XY network of six spins with a staggered mode

With Pauli matrices X, Y, Z, and no cut-off on the quanta, whose energy is the unit,
H = h + a†a + gV(a + a†), g = 0.2,
h = X₁X₂ + Y₁Y₂ + X₁X₆ + Y₁Y₆ + X₂X₃ + Y₂Y₃ + X₃X₄ + Y₃Y₄ + X₃X₅ + Y₃Y₅ + X₃X₆ + Y₃Y₆ + X₄X₅ + Y₄Y₅,
V = Z₁ − Z₂ + Z₃ − Z₄ − Z₅ − Z₆.
Enclose the lowest energy E.

Bounds are rounded outwards (lower ones down, upper ones up). Gaps come from the printed numbers.

h has the lowest level −7.6569. With |A|² = A†A, dropping |a + gV|² leaves h − 0.04V² ≥ −7.986, where
V² = 6 − 2(Z₁Z₂ − Z₁Z₃ + Z₁Z₄ + Z₁Z₅ + Z₁Z₆ + Z₂Z₃ − Z₂Z₄ − Z₂Z₅ − Z₂Z₆ + Z₃Z₄ + Z₃Z₅ + Z₃Z₆ − Z₄Z₅ − Z₄Z₆ − Z₅Z₆).
The bound ignores the commutators
C = [h, V] = 4i(X₁Y₂ − Y₁X₂ + X₁Y₆ − Y₁X₆ − X₂Y₃ + Y₂X₃ + X₃Y₄ − Y₃X₄ + X₃Y₅ − Y₃X₅ + X₃Y₆ − Y₃X₆),
D = [V, C] = −16(X₁X₂ + Y₁Y₂ + X₁X₆ + Y₁Y₆ + X₂X₃ + Y₂Y₃ + X₃X₄ + Y₃Y₄ + X₃X₅ + Y₃Y₅ + X₃X₆ + Y₃Y₆),
C†C = 192 − 32(Z₁Z₂ + Z₁Z₆ + Z₂Z₃ − X₂X₄ − Y₂Y₄ − X₂X₅ − Y₂Y₅ + Z₃Z₄ + Z₃Z₅ + Z₃Z₆ − X₄X₅ − Y₄Y₅ − X₄X₆ − Y₄Y₆ − X₅X₆ − Y₅Y₆) + 64(X₁X₃ + Y₁Y₃ + X₂X₆ + Y₂Y₆) + 32(X₁Y₂X₃Y₄ − X₁Y₂Y₃X₄ − Y₁X₂X₃Y₄ + Y₁X₂Y₃X₄ + X₁Y₂X₃Y₅ − X₁Y₂Y₃X₅ − Y₁X₂X₃Y₅ + Y₁X₂Y₃X₅ − X₁X₂Y₃Y₆ − X₁Y₂Y₃X₆ − Y₁X₂X₃Y₆ − Y₁Y₂X₃X₆ + X₁X₃Y₄Y₆ − X₁Y₃X₄Y₆ − Y₁X₃Y₄X₆ + Y₁Y₃X₄X₆ + X₁X₃Y₅Y₆ − X₁Y₃X₅Y₆ − Y₁X₃Y₅X₆ + Y₁Y₃X₅X₆) + 64(X₁Y₂X₃Y₆ + Y₁X₂Y₃X₆).

Eigenstates have ⟨[H, Va]⟩ = ⟨(C − V)a − gV²⟩ = 0. Adding cg times this and its adjoint turns the square into |a + g(1 − c)V − gcC|², and leaves h − g²[(1 + c²)V² − c(1 − c)D + c²C†C]. Its lowest level, a lower bound on E for any c, is at least −7.840 at c = 0.05, −7.762 at 0.1, −7.754 at 0.15, −7.821 at 0.2 and −7.968 at 0.25 (near the best of eleven values tried, 20 ms in all). For c = 0.15 the operator is
h − 0.0409V² + 0.0051D − 0.0009C†C.

The adiabatic bound works with the coordinate q = (a + a†)/2 instead. The zero-point energy of an oscillator of frequency κ gives a†a ≥ (1 − κ²)q² − (1 − κ)/2, and what is left can be minimized at each q. The lowest level of h + 0.4qV is concave in q, so it lies above its chords, and its slope is at most 2.4 in size. At q = 0, ±0.2, …, ±1.4 it is at least −7.657, −7.666, −7.693, −7.738, −7.8, −7.879, −7.974, −8.085. With κ = 0.7 the worst piece is −7.657 − 0.045q + 0.51q² − 0.15, at q ≈ 0.044, so E ≥ −7.808. A finer and wider grid gives −7.757 at κ = 0.8, and a coherent state at q = 0 gives E ≤ −7.656.

Ritz gives −7.7047 with 1 quantum, −7.70749 with 2 and −7.7076917 with 4. From below, E ≥ x if every 64×64 pivot Fₙ = h + n − x − (n + 1)g²VFₙ₊₁⁻¹V is positive, where a completed square shows Fₙ ≥ n/2 for large n. With that and Ritz at 18 quanta, E is in [−7.7076924, −7.7076923] (90 ms). Relative to the shift from h's level (≈ 0.0508) the gaps are 548% (square), 91% (commutator) and 97% (adiabatic).

uncertified means | h | V² | D | C†C
lowest level at c = 0 | −7.65 | 8.45 | 90.37 | 241.54
at c = 0.15 | −7.66 | 8.15 | 90.49 | 251.23
Ritz state, with ⟨a†a⟩ ≈ 0.011 | −7.61 | 8.14 | 89.77 | 255.68

As g varies, with the lower bounds on the left:
g | square | commutator (c) | adiabatic (κ) | E | coherent state
0.05 | −7.677 | −7.663 (0.15) | −7.665 (0.985) | [−7.660, −7.659] | −7.656
0.1 | −7.738 | −7.681 (0.15) | −7.682 (0.95) | [−7.670, −7.669] | −7.656
0.15 | −7.840 | −7.712 (0.15) | −7.707 (0.9) | [−7.685, −7.684] | −7.656
0.2 | −7.986 | −7.754 (0.15) | −7.757 (0.8) | [−7.708, −7.707] | −7.656
0.3 | −8.423 | −7.878 (0.15) | −7.908 (0.5) | [−7.782, −7.781] | −7.656
0.4 | −9.312 | −8.650 (0.1) | −8.935 (0.05) | [−8.526, −8.525] | −8.450